Rydberg blockade on a line of 10, at detuning Δ = 2

10 atoms are numbered along a line, and neighbours are blockaded. No such pair may be doubly excited. In units of half the Rabi frequency, H = −Σ σˣᵢ − Δk on the allowed configurations, where k counts excited atoms and Δ = 2. Bound the lowest energy E₀.

Bounds, including those on Hψ/ψ, ⟨k⟩ and the cliques' levels, are rounded outwards (lower ones down, upper ones up). Widths come from the printed bounds.

Keeping the blockade only inside the cliques {1,2}, {3,4}, {5,6}, {7,8}, {9,10} enlarges the space, which can only lower the energy. Each clique is then a superatom whose drive grows as √size, with lowest level −(2 + √(4 + 4×2))/2 > −2.733, so E₀ ≥ −5×2.733 = −13.665.

Off-diagonal elements are ≤ 0, so E₀ ≥ min Hψ/ψ for any ψ > 0 (Barta). The N(k) configurations with k excitations leave at most F(k) atoms free to be excited. Take ψ = 1.36ᵏ. Then Hψ/ψ (last column) is lowest for an excited set that leaves the most free:
k | N | such a set | its free atoms | F | −k/1.36 − 2k − 1.36F ≥
0 | 1 | {} | {1…10} | 10 | −13.6
1 | 10 | {1} | {3…10} | 8 | −13.62
2 | 36 | {1,3} | {5…10} | 6 | −13.64
3 | 56 | {1,3,5} | {7,8,9,10} | 4 | −13.65
4 | 35 | {1,3,5,7} | {9,10} | 2 | −13.67
5 | 6 | {1,3,5,7,9} | {} | 0 | −13.68
So this ψ gives E₀ ≥ −13.68. From above, ψ = 1.8ᵏ weights the rows by N×3.24ᵏ ≈ 1, 32.4, 378, 1905, 3857, 2142. The unrounded weights give ⟨k⟩ ≥ 3.925, so E₀ ≤ −(2 + 2/1.8)⟨k⟩ ≤ −12.21.

Now let ψ be any function of k. Barta gives E₀ ≥ −13.67 if every ratio r(k) = ψ(k+1)/ψ(k) has F(k)r(k) ≤ 13.67 − 2k − k/r(k−1). Rounding each down:
  r(0) = 13.67/10 → 1.367
  r(1) = (13.67 − 2 − 1/1.367)/8 → 1.367
  r(2) = (13.67 − 4 − 2/1.367)/6 → 1.367
  r(3) = (13.67 − 6 − 3/1.367)/4 → 1.368
  r(4) = (13.67 − 8 − 4/1.368)/2 → 1.373
and finally 13.67 − 10 − 5/1.373 ≈ 0.028 ≥ 0. This is a tridiagonal eigenproblem with squared off-diagonals (k+1)F(k) = 10, 16, 18, 16, 10. Rayleigh's upper bound replaces F(k) by its mean (k+1)N(k+1)/N(k), giving 10, 2²×36/10 ≈ 14.4, 3²×56/36 ≈ 14.0, 4²×35/56 ≈ 10.0, 5²×6/35 ≈ 4.29.

Barta's and Rayleigh's bounds, each optimized separately, with parameters counted after symmetry and widths relative to the 2.7322 that driving provably gains below −10:
  ψ(k), from the two tridiagonal eigenvalues (5 parameters): [−13.6603, −12.2706], 51%
  a factor per excited atom (5 parameters): [−13.6603, −12.6357], 38%
  × a function of k (9 parameters): [−13.5320, −12.6395], 33%
  × a factor per free atom (13 parameters): [−12.9362, −12.7135], 8.2%
  eigenvector (all 144 configurations): [−12.7323, −12.7322]

Elsewhere ψ(k) gives [−2.25, −2.17] at Δ = −4, [−7.08, −6.24] at Δ = 0 and [−100.50, −100.21] at Δ = 20. For large Δ the ends approach −5Δ − 10/Δ and −5Δ − 4.29/Δ.